A particle in a convex hexagon

The vertices are A(6, 0), B(7, 3), C(5, 6), D(1, 5), E(0, 2) and F(0, 1). Bound the lowest eigenvalue λ of the continuum −∇² with hard walls.

Bounds are rounded outwards (lower ones down, upper ones up), and mean energies are rounded up. Gaps and errors come from the printed bounds.

Each side has a linear function d that vanishes on it, and a point's distance from it is d/|∇d|.

side | function | length | value at (4, 3) | length/distance
AB | d₁ = y + 18 − 3x | √10 | 9 | 10/9
BC | d₂ = 27 − 3x − 2y | √13 | 9 | 13/9
CD | d₃ = x + 19 − 4y | √17 | 11 | 17/11
DE | d₄ = 3x + 2 − y | √10 | 11 | 10/11
EF | d₅ = x | 1 | 4 | 1/4
FA | d₆ = x + 6y − 6 | √37 | 16 | 37/16

The area is S = 30, the perimeter P = 21.136, and the last column adds up to Q = 7.5726. As 5d₂ + 8d₃ + 7d₆ = 245, the inradius is R ≤ 245/(5√13 + 8√17 + 7√37) ≤ 2.618. With j = 2.4048255… the first zero of J₀, the classical inequalities for convex regions give:

name | inequality | bound
Hersch | λ ≥ (π/2R)² | 0.3599
Makai | λ ≥ (πP/4S)² | 0.3061
Faber–Krahn | λ ≥ πj²/S | 0.6056
Pólya–Szegő | λ ≤ j²Q/2S | 0.7299
Pólya | λ ≤ (πP/2S)² | 1.225

Next, |∇ψ|² = (1/10)(∂xψ + 3∂yψ)² + (1/10)(3∂xψ − ∂yψ)². The longest chords in these directions are (35/19)×(1, 3) (between C and (60/19, 9/19)) and 2×(3, −1) (between E and A). On a chord t×v, the squared derivative along v costs at least π²/t², so λ ≥ π²(361/12250 + 1/40) ≥ 0.5375.

Barta's bound is the infimum of −∇²φ/φ for a positive φ. With φ = d₁^0.6 d₂^0.45 d₃^0.8 d₄^0.2 d₅^0.65 d₆^0.85 that ratio is

2.4/d₁² + 3.2175/d₂² + 2.72/d₃² + 1.6/d₄² + 0.2275/d₅² + 4.7175/d₆² − 3.78/(d₁d₂) + 6.72/(d₁d₃) + 2.4/(d₁d₄) + 2.34/(d₁d₅) − 3.06/(d₁d₆) − 3.6/(d₂d₃) + 1.26/(d₂d₄) + 1.755/(d₂d₅) + 11.475/(d₂d₆) − 2.24/(d₃d₄) − 1.04/(d₃d₅) + 31.28/(d₃d₆) − 0.78/(d₄d₅) + 1.02/(d₄d₆) − 1.105/(d₅d₆).

Exact Bernstein coefficients on 16 triangles show it to be at least 0.428. At (3.4, 3.1), where d = (10.9, 10.6, 10, 9.1, 3.4, 16), it is 0.4294. This bound is below Faber–Krahn's.

Crouzeix–Raviart elements prove λ₂ ≥ 1.44, so Temple's bound is mean − variance/(1.44 − mean). The trial states are d₁d₂d₃d₄d₅d₆ times a polynomial. The mean energy and variance below belong to the polynomial that is best for Temple, and Rayleigh's upper bound has its own.

degree | terms | mean | variance | Temple | Rayleigh | gap/Rayleigh | time
0 | 1 | 0.7199 | 0.1488 | 0.5132 | 0.7199 | 29% | 10 ms
1 | 3 | 0.70913 | 0.0911 | 0.5844 | 0.6766 | 14% | 10 ms
2 | 6 | 0.70473 | 0.0877 | 0.5854 | 0.6629 | 12% | 10 ms
4 | 15 | 0.7107 | 0.0755 | 0.6071 | 0.6562 | 7.5% | 20 ms
6 | 28 | 0.7066 | 0.0638 | 0.6196 | 0.6544 | 5.3% | 30 ms
8 | 45 | 0.7009 | 0.0533 | 0.6287 | 0.65385 | 3.8% | 50 ms

Lehmann–Goerisch with 771 quintic finite-element functions gives 0.6535077 ≤ λ ≤ 0.6535083. Measured from the latter, Temple's error at degree 8 is about 73 times Rayleigh's. At E, with 161.6°, ψ grows as r^1.11, but these polynomials as r².